Periodic minorants for the fluxonium potential 2φ² + 2 cos φ + 0.2 cos 2φ

A Josephson junction shunted by an inductor, at half a flux quantum, has H = 4n² + V in units of its charging energy, with V = 2φ² + 2 cos φ + 0.2 cos 2φ. Here n = −i d/dφ, and φ runs over the whole line. Bound the two lowest levels, E₀ and E₁.

Bounds, including those on π² and E₁ − E₀, are rounded outwards (lower ones down, upper ones up). Gaps come from the printed numbers.

Replacing the cosines by −2.2 leaves an oscillator of frequency √32, so E₀ ≥ 0.62 and E₁ ≥ 6.28. To do better, take a whole number M, put z = cos(φ/M), and keep the first J of the positive terms in φ² = M²[2(1 − z) + (1/3)(1 − z)² + (4/45)(1 − z)³ + …], for |φ| ≤ πM. Neumann cuts at ±πM only lower the levels, so in each parity the lesser of the inner level and the least V outside is a lower bound. With M = 2, V > 76.2 outside, as π² > 9.8, and J = 1 gives V ≥ 1.6z⁴ + 2.4z² − 16z + 14.2 inside. The inner problem's lowest even and odd states ψ have the sign of a factor G, so μₜ = ∫zᵗGψ dφ are moments of a positive measure (Handy and Bessis). Write (H − E)Gh(z) = GR, with primes for d/dz. Then ∫GRψ dφ = 0 is their recursion.
For E₀, with G = 1 and μ₀ = 1:
  R = (z² − 1)h″ + zh′ + (1.6z⁴ + 2.4z² − 16z + 14.2 − E)h
  1.6μₜ₊₄ + 2.4μₜ₊₂ − 16μₜ₊₁ + [0.2(5t² + 71) − E]μₜ − t(t − 1)μₜ₋₂ = 0
  μ₄ = −8.875 + 0.625E + 10μ₁ − 1.5μ₂
  μ₅ = −9.5μ₁ + 0.625Eμ₁ + 10μ₂ − 1.5μ₃
  μ₆ = (233 − 15E − 240μ₁ − 146μ₂ + 10Eμ₂ + 160μ₃)/16
At E = 3.8,
  h = z² + 0.23
  h′ = 2z
  h″ = 2
  R = 1.6z⁶ + 2.768z⁴ − 16z³ + 14.952z² − 3.68z + 0.392
R is positive for −1 < z < 1. As h > 0 too, the local energy E + R/h exceeds E, and E₀ > 3.8 (Barta).
For E₁, with G = sin(φ/4) and μ₀ = 1:
  R = (z² − 1)h″ + (2z + 1)h′ + (1.6z⁴ + 2.4z² − 16z + 14.45 − E)h
  1.6μₜ₊₄ + 2.4μₜ₊₂ − 16μₜ₊₁ + [0.05(20t² + 20t + 289) − E]μₜ + tμₜ₋₁ − t(t − 1)μₜ₋₂ = 0
  μ₄ = (−289 + 20E + 320μ₁ − 48μ₂)/32
  μ₅ = (−20 − 329μ₁ + 20Eμ₁ + 320μ₂ − 48μ₃)/32
  μ₆ = (947 − 60E − 1040μ₁ − 674μ₂ + 40Eμ₂ + 640μ₃)/64
At E = 8.2,
  h = z⁴ + 3z³ + 4z² + 2.8z + 0.85
  h′ = 4z³ + 9z² + 8z + 2.8
  h″ = 12z² + 18z + 8
  R = 1.6z⁸ + 4.8z⁷ + 8.8z⁶ − 4.32z⁵ − 10.79z⁴ + 1.47z³ + 3.24z² − 0.5z + 0.1125
R is positive for −1 < z < 1, with minimum 0.060 at z ≈ 0.697. Also h > 0, so E₁ > 8.2.

The table has the best bounds found for other M and J too, each with an exactly checked h. Diagonalization guides the choice of M, E and the highest moment, and the times leave out the lower orders run first. The gap is from E₀'s lower bound to its best upper bound, which is given below, relative to E₁ − E₀ ≈ 4.51.

M | J | highest moment in either parity | E₀ ≥ | E₁ ≥ | gap | seconds
2 | 1 | 12 | 4.115 | 8.29 | 0.022 | 0.2
2 | 2 | 16 | 4.202 | 8.654 | 0.0027 | 0.3
3 | 1 | 16 | 4.171 | 8.53 | 0.0096 | 0.3
3 | 3 | 20 | 4.21402 | 8.7186 | 5.2×10⁻⁵ | 0.4
4 | 4 | 32 | 4.2142490 | 8.720131 | 9.5×10⁻⁷ | 1
5 | 8 | 32 | 4.214253215 | 8.72015711 | 1.4×10⁻⁸ | 2

For M = 3 and J = 3 the potential is 6.4z⁶ − 9.6z⁴ + 6.4z³ + 14.4z² − 58.8z + 43.4. Moments up to z⁸, z¹², z¹⁶ and z²⁰ give E₀ ≥ 3.84, 4.185, 4.21388 and 4.21402.

From above, a Gaussian of variance v, and φ times it, have the energies
  1/v + 2v + 2 exp(−0.5v) + 0.2 exp(−2v)
  3/v + 6v + 2(1 − v) exp(−0.5v) + 0.2(1 − 4v) exp(−2v)

oscillator states of each parity | v | E₀ ≤ | E₁ ≤
1 | 1 | 4.241 | 8.92
4 | 0.7 | 4.21425339 | 8.7201595
12 | 0.7 | 4.214253278 | 8.72015724
45 | 0.3 | 4.214253278 | 8.72015724

So the best bounds put the transition energy E₁ − E₀ in [4.505903832, 4.505904025].